H in a harmonic well: a short moment bootstrap, with its complete proof

An electron moves at distance r from a charge 1 fixed at the origin, and at distance ρ from the z axis. A harmonic trap centred on the origin has frequency 2 along z and 0 across. E is the ground-state energy. In atomic units
  H = −∇²/2 + V, with V = 2z² − 1/r.
A large variational calculation gives a computed E, which guides the searches but is not used in the proofs. The task is to bound E from both sides without a basis set, by a proof that can be checked by hand.

The configurations are 0 ≤ ρ ≤ r, and V = −1/r + 2r² − 2ρ². The lowest state is unique and has no nodes, so it is a function of r and ρ. With Δ = ∇²,
  |∇r|² = 1, |∇ρ|² = 1, ∇r·∇ρ = ρ/r, Δr = 2/r, Δρ = 1/ρ.

Let ψ be the lowest state, ⟨X⟩ the mean of X with weight |ψ|², and g = ∇ ln ψ. For any function f, ⟨f(H − E)⟩ = 0, which after integrating by parts reads
  ⟨f|g|²/2 + f(V − E) − Δf/4⟩ = 0.
For any vector field Y, integrating by parts gives
  ⟨Y·g + div Y/2⟩ = 0,
where div(h∇v) = ∇h·∇v + hΔv. Here Y and ∇f must stay bounded near the charges, have no jumps, and grow at most like a power, so that no boundary term is left. The bootstrap keeps a few of these identities, forgets that they come from a wave function, and allows any probability distribution of the configuration and of g that satisfies them. The bound is the lowest energy of any allowed distribution. An identity that this distribution already satisfies can't improve it alone. One that it violates may not either, if other distributions tie with it. To prove a bound, add the identities with multipliers, so that f and Y become sums, and κ multiplies the virial theorem, ⟨|g|²/2 − V′/2⟩ = 0, where V′ is the derivative of V with respect to a dilation, which multiplies each term by its degree in length. Completing the square in g gives
  ⟨f(V − E) − κV′/2 − Δf/4 + div Y/2 − |Y|²/(2(f + κ))⟩ ≤ 0, provided that f ≥ 0 and f + κ ≥ 0.
So if the function in these brackets is nowhere negative with E₀ in place of E, then (E − E₀)⟨f⟩ ≥ 0, and E ≥ E₀. “Proved” means that this was verified rigorously for all configurations by Bernstein subdivision. Proved bounds are rounded outwards, the window comes from the printed bounds, and its percentage is rounded up. Limits are for ε → 0⁺, and a vanishing probability can still add to a mean that is large there. The distributions are rounded, so they meet even the kept identities only to within about 3% of their terms.

Each round scans a list of 11 simple identities for single additions, taking each f with its matching Y. It also looks for groups, by adding all the identities up to some degree and, if they gain, dropping the least useful in turn. It sets aside additions that gain too little, are numerically doubtful, or would bring more than 6 new identities or 10 in all. Of the rest it keeps the one with the largest estimate of ln(old gap/new gap)/(n + 1), even if another has a better bound. Here n is the number of identities added, and the gap is to the computed E. Any other additions shown are picked afterwards, and only if their bounds are worse and don't nearly tie.

Start with (1) and (2):
  (1) f = 1: ⟨|g|²⟩/2 − ⟨1/r⟩ + 2⟨r²⟩ − 2⟨ρ²⟩ − E = 0.
  (2) Y = ∇r: ⟨∇r·g⟩ + ⟨1/r⟩ = 0.
With f = 1 and Y = ∇r, E ≥ −0.5 is proved.

Round 1. Some of the candidate identities:
  (3) f = ρ²: ⟨ρ²|g|²⟩/2 − 1 − ⟨ρ²/r⟩ + 2⟨r²ρ²⟩ − 2⟨ρ⁴⟩ − E⟨ρ²⟩ = 0.
  (4) Y = ρ²∇r: ⟨ρ²∇r·g⟩ + 2⟨ρ²/r⟩ = 0.
  (5) The virial theorem, from ⟨[H, G]⟩ = 0 for the generator G of dilations: ⟨|g|²⟩/2 − ⟨1/r⟩/2 − 2⟨r²⟩ + 2⟨ρ²⟩ = 0.
  (6) Y = ρ∇ρ: ⟨ρ∇ρ·g⟩ + 1 = 0.
  (7) f = r: ⟨r|g|²⟩/2 − ⟨1/r⟩/2 − 1 + 2⟨r³⟩ − 2⟨rρ²⟩ − E⟨r⟩ = 0.
  (8) Y = r∇r: ⟨r∇r·g⟩ + 3/2 = 0.
Adding identities to those kept so far would give (computed):
  (3) and (4): no gain (meaning under about 1% of what is left to gain)
  (5): no gain
  (6), (7) and (8): E ≥ −0.08
Keep (6), (7) and (8). Leaving one of them out would give, for example (computed):
  (7) and (8) alone: no gain
  (6) and (7) alone: no gain
With none left out, the optimum is near f = 1 + 0.00666r and Y = (1.11 + 0.977r)∇r − 0.98ρ∇ρ.
One more round was tried, but did not end in a better proved bound. The best bound proved along the way, by Bernstein subdivision, is E ≥ −0.09, with f = 1 + 0.004r and Y = (1.1 + r)∇r − ρ∇ρ.

For a short proof, settle for E₀ = −0.1. Try larger and larger scales for the multipliers, rounding them to whole numbers one at a time and optimizing the rest again. The shortest proof found has f = 16 and Y = (17 + 15r)∇r − 15ρ∇ρ. Then
  Δf = 0
  div Y = 34/r + 15
  |Y|² = (17 + 15r)² − 30ρ²(17 + 15r)/r + 225ρ²
  U = f(V − E₀) − Δf/4 + div Y/2 = 1/r + 9.1 + 32r² − 32ρ²
No term of f is negative, so it remains to show that 2fU ≥ |Y|². Multiply by D = 5r, which is positive:
  2DU = 10 + 91r + 320r³ − 320rρ²
  D|Y|² = 1445r + 2550r² − 2550ρ² + 1125r³ − 1125rρ²
  N = D(2fU − |Y|²) = 160 + 11r − 2550r² + 2550ρ² + 3995r³ − 3995rρ²
Put ρ = rv, with r ≥ 0 and 0 ≤ v ≤ 1. Then
  N = 160 + 11r − 2550r² + 3995r³ + 2550r²v² − 3995r³v² = 160(1 − 2r)²(1 − v²) + 319r(1 − v²)(2 − 5r)²/2 + r(1 − v²)(4 + 15r²)/2 + 11r + 160v²
In the final forms, every term is a product of squares and of factors that are nonnegative in the allowed ranges, so N ≥ 0 everywhere, and E ≥ −0.1.

For an upper bound, try ψ = P exp(−S), with S = αr and P a polynomial. With the parameters optimized (computed), a constant polynomial gives 0.434. Add up to three more terms, one at a time, for as long as each closes at least 5% of the gap to the computed E and leaves the working short.
For the first of them, eight candidates are tried. The best, and a few of those that do clearly worse, would give:
  ρ²: 0.284
  r³: 0.389
  rρ²: 0.434
  ρ⁴: 0.432
Keep ρ².
The other seven are tried for the next term, and are listed in the same way:
  r: 0.225
  rρ²: 0.247
  r² − ρ²: 0.260
  r³: 0.235
  ρ⁴: 0.283
Keep r.
The other six are tried for the next term, and are listed in the same way:
  ρ⁴: 0.187
  r³: 0.196
  rρ²: 0.202
Keep ρ⁴.

Take S = 16r/5 and P = 1 + 2ρ² + 4r + 3ρ⁴. By the variational principle E ≤ ⟨WP² + |∇P|²/2⟩/⟨P²⟩, where ⟨X⟩ is now the mean of X with weight exp(−2S). Here
  W = V + ΔS/2 − |∇S|²/2 = 11/(5r) − 128/25 + 2r² − 2ρ²
  P² = 1 + 8r + 16r² + 4ρ² + 16rρ² + 10ρ⁴ + 24rρ⁴ + 12ρ⁶ + 9ρ⁸
  |∇P|²/2 = 8 + 16ρ²/r + 8ρ² + 48ρ⁴/r + 48ρ⁴ + 72ρ⁶
Averaged over directions, ρ² → 2r²/3, ρ⁴ → 8r⁴/15, ρ⁶ → 16r⁶/35, ρ⁸ → 128r⁸/315 and ρ¹⁰ → 256r¹⁰/693. The radial integral has the weight r², with r from 0 to ∞. Every integrand is then a polynomial times an exponential, and ∫rⁿ exp(−kr) = n!/kⁿ⁺¹.
With the exact means, ⟨P²⟩ ≈ 20.78 and ⟨WP² + |∇P|²/2⟩ ≈ 3.904, which proves E ≤ 0.188.

Together, −0.1 ≤ E ≤ 0.188, a window of 0.288. The continuum starts at 1, so the state is bound, and the window is at most 36% of its binding energy.